The 5fπ level of LiHe⁴⁺ at R = 1.5 bohr

An electron in ℝ³ has H = −½Δ − 3/r_A − 2/r_B in atomic units, with A and B fixed 1.5 apart. In ξ = (r_A+r_B)/1.5 and η = (r_B−r_A)/1.5, 5fπ has axial angular momentum m = 1, one node in ξ and 2 nodes in η. We enclose the 5fπ eigenvalue E.

Bounds are rounded outwards (lower ones down, upper ones up). Gaps and percentages come from the printed numbers, unless stated otherwise.

At R = 0 the level is the 5f state of charge 5, at −1/2. 3pπ, 4dπ and 5fπ never cross, so at large R they end at −1/2 (n = 3 on A), −9/32 (n = 4 on A) and −2/9 (n = 3 on B), 5fπ with parabolic numbers n₁ = 1, n₂ = 0. The united-atom series −1/2 − (1/175)R² estimates −0.51286, without proof.

With E = −(8/9)p², 2r_Ar_B(H−E) splits into
X = −∂(ξ²−1)∂ + 1/(ξ²−1) + p²(ξ²−1) − 7.5ξ on ξ > 1 and Y = −∂(1−η²)∂ + 1/(1−η²) + p²(1−η²) − 1.5η on |η| < 1.
Let α be X's second eigenvalue, and β Y's third. Both grow with p, and they cancel at the p of 5fπ. So any p and λ with α ≥ λ ≥ −β prove E ≥ −(8/9)p², and the reverse inequalities prove the reverse.

For a lower bound take p = 0.77 and λ = −12, and put ν = 7.5/2p = 375/77 and x = 1.54(ξ−1). Expand in Laguerre functions, f = √x e^(−x/2) Σ cₖLₖ⁽¹⁾(x), whose squared norms go as the binomials C(k+1,1). X is the diagonal 3.08(k+1) − ν(ν−1) − 7.5, plus D†D with D = x d/dx + x/2 − 298/77, minus 0.77/(x+3.08). D†D is a sum of squares that link neighbouring k. The last term is −1/4 plus more squares, since f²x/(x+3.08) is the minimum of (f−d)² + xd²/3.08 over a second series d with coefficients dₖ. Dropping the squares that reach k ≥ 4 can only lower X + 12. It leaves a diagonal tail ≥ 0.801 and this form, exact in the proof and rounded here:
−11.52c₀² − 16.88c₁² − 16.07c₂² − 9.112c₃² + (3.370c₀ + 2c₁)² + 2(2.370c₁ + 3c₂)² + 3(1.370c₂ + 4c₃)² + 0.25(c₀ − d₀)² + 0.5(c₁ − d₁)² + 0.75(c₂ − d₂)² + (c₃ − d₃)² + 0.1623(d₀ − d₁)² + 0.4870(d₁ − d₂)² + 0.9740(d₂ − d₃)².
Gaussian elimination, here and below on the exact form, gives the pivots 0.412 (d₀), −0.0618 (c₀), 1.24 (d₁), 632 (c₁), 1.99 (d₂), 7.77 (c₂), 1.48 (d₃), 5.05 (c₃). Each negative one counts an eigenvalue under λ, and with one negative pivot, α ≥ −12.

On series Σ (2l+1)uₗPₗ⁽¹⁾(η) of associated Legendre functions, Y − 12 has the form Σ C(l+1,2)[(2l+1)(l²+l−13.5)uₗ² + 1.5(l+2)(uₗ−uₗ₊₁)² + 0.5929(l+2)(l+3)(uₗ−uₗ₊₂)²/(2l+3)]. Dropping the squares that reach l ≥ 5 leaves a tail ≥ 16.5 and this symmetric 4×4 band matrix:
l | diagonal | to l+1 | to l+2 | pivot
1 | −28.58 | −4.5 | −1.423 | −28.6
2 | −84.92 | −18 | −5.082 | −84.2
3 | 1.423 | −45 | – | 5.25
4 | 635.1 | – | – | 268
With 2 negative pivots, β ≥ 12 and E ≥ −(8/9)(0.77)² ≥ −0.528.

For an upper bound keep every square, but set the coefficients with k ≥ 4 or l ≥ 5 to zero, which can only raise α and β. At p = 0.755, λ = −12.4 and ν = 750/151, X + 12.4 gives
−12.03c₀² − 18.03c₁² − 17.98c₂² − 11.89c₃² + (3.467c₀ + 2c₁)² + 2(2.467c₁ + 3c₂)² + 3(1.467c₂ + 4c₃)² + 4(0.4669c₃)² + 0.25(c₀ − d₀)² + 0.5(c₁ − d₁)² + 0.75(c₂ − d₂)² + (c₃ − d₃)² + 0.1656(d₀ − d₁)² + 0.4967(d₁ − d₂)² + 0.9934(d₂ − d₃)² + 1.656d₃²,
with pivots 0.416 (d₀), 0.0858 (c₀), 0.981 (d₁), −620 (c₁), 2.01 (d₂), 7.36 (c₂), 3.14 (d₃), −4.11 (c₃), so α < −12.4. Y − 12.4 gives Σ C(l+1,2)[(2l+1)(l²+l−13.9)uₗ² + 1.5(l+2)(uₗ−uₗ₊₁)² + 0.570025(l+2)(l+3)(uₗ−uₗ₊₂)²/(2l+3)]:
l | diagonal | to l+1 | to l+2 | pivot
1 | −29.83 | −4.5 | −1.368 | −29.8
2 | −91.11 | −18 | −4.886 | −90.4
3 | −4.031 | −45 | – | −0.468
4 | 710.7 | – | – | 4858
With 3 negative pivots, β < 12.4 and E < −0.506.

Keeping N Laguerre and L Legendre terms, and tuning p, gives these bounds on E. The spreads are the distances between the two bounds on α, and on β, at the true p.
N | L | α spread | β spread | lower | upper | gap/(−E) | time
0 | 0 | – | – | −0.866 | none | – | 6 ms
3 | 4 | 4 | 0.3 | −0.573 | −0.471 | 20% | 9 ms
4 | 4 | 0.02 | 0.3 | −0.5214 | −0.5119 | 1.9% | 8 ms
4 | 6 | 0.02 | 3×10⁻⁵ | −0.51261 | −0.51200 | 0.12% | 10 ms
5 | 6 | 0.0003 | 3×10⁻⁵ | −0.5125685 | −0.5125586 | 0.0019% | 10 ms
6 | 6 | 2×10⁻⁵ | 3×10⁻⁵ | −0.5125673 | −0.5125657 | 0.00031% | 10 ms
8 | 8 | 3×10⁻⁷ | 5×10⁻¹⁰ | −0.5125661987 | −0.5125661899 | 1.7×10⁻⁶% | 10 ms
The first row, with no squares, solves 8p + 3.75/p − 14.0625/p² = −2.75. With long cuts but one whole group of squares omitted, the bound is −0.767 without D†D (50% too low), −0.565 without 1.5(1−η) (10% too low), −0.5224 without p²(1−η²) (1.9% too low) and −0.5169 without the differences of the dₖ (0.85% too low). The estimate −0.51286 was 0.057% too low.

Uncertified, the eigenfunctions of X and Y for 5fπ have ⟨ξ⟩ = 4.563, ⟨ξ²⟩ = 29.44, ⟨η⟩ = −0.025 and ⟨η²⟩ = 0.465. So ⟨1/r_A⟩ = (4/3)(4.563 − 0.025)/(29.44 − 0.465) = 0.209, ⟨1/r_B⟩ = (4/3)(4.563 + 0.025)/(29.44 − 0.465) = 0.211. Their unrounded values give ⟨−½Δ⟩ = 0.536 and, by the virial theorem, dE/dR = −0.016.

Changing the number of η nodes from 2, cuts that reach a gap of 0.01% before rounding give:
level | ξ, η nodes | p | N | L | E
3pπ | 1, 0 | 1.1 | 4 | 5 | [−1.1277, −1.1276]
4dπ | 1, 1 | 0.95 | 4 | 5 | [−0.79392, −0.79385]
5fπ | 1, 2 | 0.76 | 5 | 6 | [−0.51257, −0.51255]
6gπ | 1, 3 | 0.63 | 6 | 6 | [−0.35115, −0.35113]
7hπ | 1, 4 | 0.54 | 9 | 7 | [−0.25650, −0.25649]